A one-dimensional mixture of two Bose gases and one Fermi gas with contact repulsion

Spinless particles fill an infinite line, with ħ = 1, total density 1 and pair potentials λc δ(x − x′). We bound the ground-state energy per particle, E, at λ = 0.05, 0.2, 0.5 and 2.

Species | Density | Mass | c with A | c with B | c with C
A (boson) | 0.1 | 1 | 4 | 3 | 2
B (boson) | 0.4 | 1 | 3 | 5 | 2
C (fermion) | 0.5 | 1 | 2 | 2 | –

Bounds on E and e(γ) are rounded outwards (lower ones down, upper ones up). Gaps come from the printed numbers.

A Lieb–Liniger gas of density n, inverse mass μ and coupling g has the energy density μn³e(γ)/2, with γ = g/(μn). Here e rises from γ at weak coupling to π²/3, and is enclosed from its integral equation, at the unrounded γ. The lowest state of any symmetry is bosonic, so this is a lower bound for any set of species that share μ and g. Split H into such pieces, where the μ's of those that hold a species add to at most its 1/mass, and the g's of those that hold a pair to at most its λc. The pieces' energies add to a lower bound. Like fermions never meet, so their coupling counts as ∞.

λ | Piece | n | μ | g | γ | e(γ) ≥ | Energy
0.05 | ABC | 1 | 0.043 | 0.1 | 2.33 | 1.1580 | 0.02490
0.05 | AB | 0.5 | 0.36 | 0.05 | 0.278 | 0.22061 | 0.00496
0.05 | A | 0.1 | 0.597 | 0.05 | 0.838 | 0.55692 | 0.00017
0.05 | B | 0.4 | 0.597 | 0.1 | 0.419 | 0.31501 | 0.00602
0.05 | C | 0.5 | 0.957 | ∞ | ∞ | 3.2898 | 0.19677
So E ≥ 0.2328.
0.2 | ABC | 1 | 0.17 | 0.4 | 2.35 | 1.166 | 0.0991
0.2 | AB | 0.5 | 0.33 | 0.2 | 1.21 | 0.7388 | 0.0152
0.2 | A | 0.1 | 0.5 | 0.2 | 4.00 | 1.584 | 0.0004
0.2 | B | 0.4 | 0.5 | 0.4 | 2.00 | 1.050 | 0.0168
0.2 | C | 0.5 | 0.83 | ∞ | ∞ | 3.289 | 0.1706
So E ≥ 0.302.
0.5 | ABC | 1 | 0.38 | 1 | 2.63 | 1.250 | 0.2375
0.5 | AB | 0.5 | 0.29 | 0.5 | 3.45 | 1.463 | 0.0265
0.5 | A | 0.1 | 0.33 | 0.5 | 15.2 | 2.577 | 0.0004
0.5 | B | 0.4 | 0.33 | 1 | 7.58 | 2.104 | 0.0222
0.5 | C | 0.5 | 0.62 | ∞ | ∞ | 3.289 | 0.1274
So E ≥ 0.414.
2 | ABC | 1 | 0.96 | 4 | 4.17 | 1.618 | 0.777
2 | AB | 0.5 | 0.0396 | 2 | 101 | 3.163 | 0.008
2 | A | 0.1 | 0.0004 | 2 | 50000 | 3.288 | 7×10⁻⁷
2 | B | 0.4 | 0.0004 | 4 | 25000 | 3.288 | 0.00004
2 | C | 0.5 | 0.04 | ∞ | ∞ | 3.289 | 0.008
So E ≥ 0.79.

From above, a group of species shares one Lieb–Liniger wavefunction, with μ averaged over its particles and g over its pairs. Groups that overlap are independent, and add the mean field λc n n′ for each two of their species. Separate domains divide the line; n is then the density inside one, and its energy is weighted by its share.

λ | Group | Domain (share) | n | μ | g | γ | e(γ) ≤ | Energy
0.05 | AB | 1 (1) | 0.5 | 1 | 0.216 | 0.432 | 0.3235 | 0.02022
0.05 | C | 1 (1) | 0.5 | 1 | ∞ | ∞ | 3.290 | 0.20563
Mean field adds 0.02500, so E ≤ 0.2509.
0.2 | AB | 1 (1) | 0.5 | 1 | 0.864 | 1.73 | 0.9518 | 0.0595
0.2 | C | 1 (1) | 0.5 | 1 | ∞ | ∞ | 3.290 | 0.2056
Mean field adds 0.1000, so E ≤ 0.366.
0.5 | AB | 1 (1) | 0.5 | 1 | 2.16 | 4.32 | 1.649 | 0.1031
0.5 | C | 1 (1) | 0.5 | 1 | ∞ | ∞ | 3.290 | 0.2056
Mean field adds 0.2500, so E ≤ 0.559.
2 | AB | 1 (0.45) | 10/9 | 1 | 8.64 | 7.78 | 2.125 | 0.656
2 | C | 2 (0.55) | 10/11 | 1 | ∞ | ∞ | 3.290 | 0.680
So E ≤ 1.34.

Method | λ = 0.05 | λ = 0.2 | λ = 0.5 | λ = 2
E ≥, pieces of one species (0.02 s per λ) | 0.2202 | 0.245 | 0.269 | 0.29
E ≥, pieces of up to two species (0.05 s) | 0.2313 | 0.293 | 0.385 | 0.64
E ≥, pieces of up to three species (0.08 s) | 0.2328 | 0.302 | 0.414 | 0.79
E ≤, all independent | 0.2513 | 0.370 | 0.580 | 1.54
E ≤, one group | 1.6450 | 1.645 | 1.645 | 1.65
E ≤, all apart | 0.4524 | 0.706 | 0.960 | 1.36
E ≤, best grouping | 0.2509 | 0.366 | 0.559 | 1.34
best gap/upper bound | 7.2% | 17% | 26% | 41%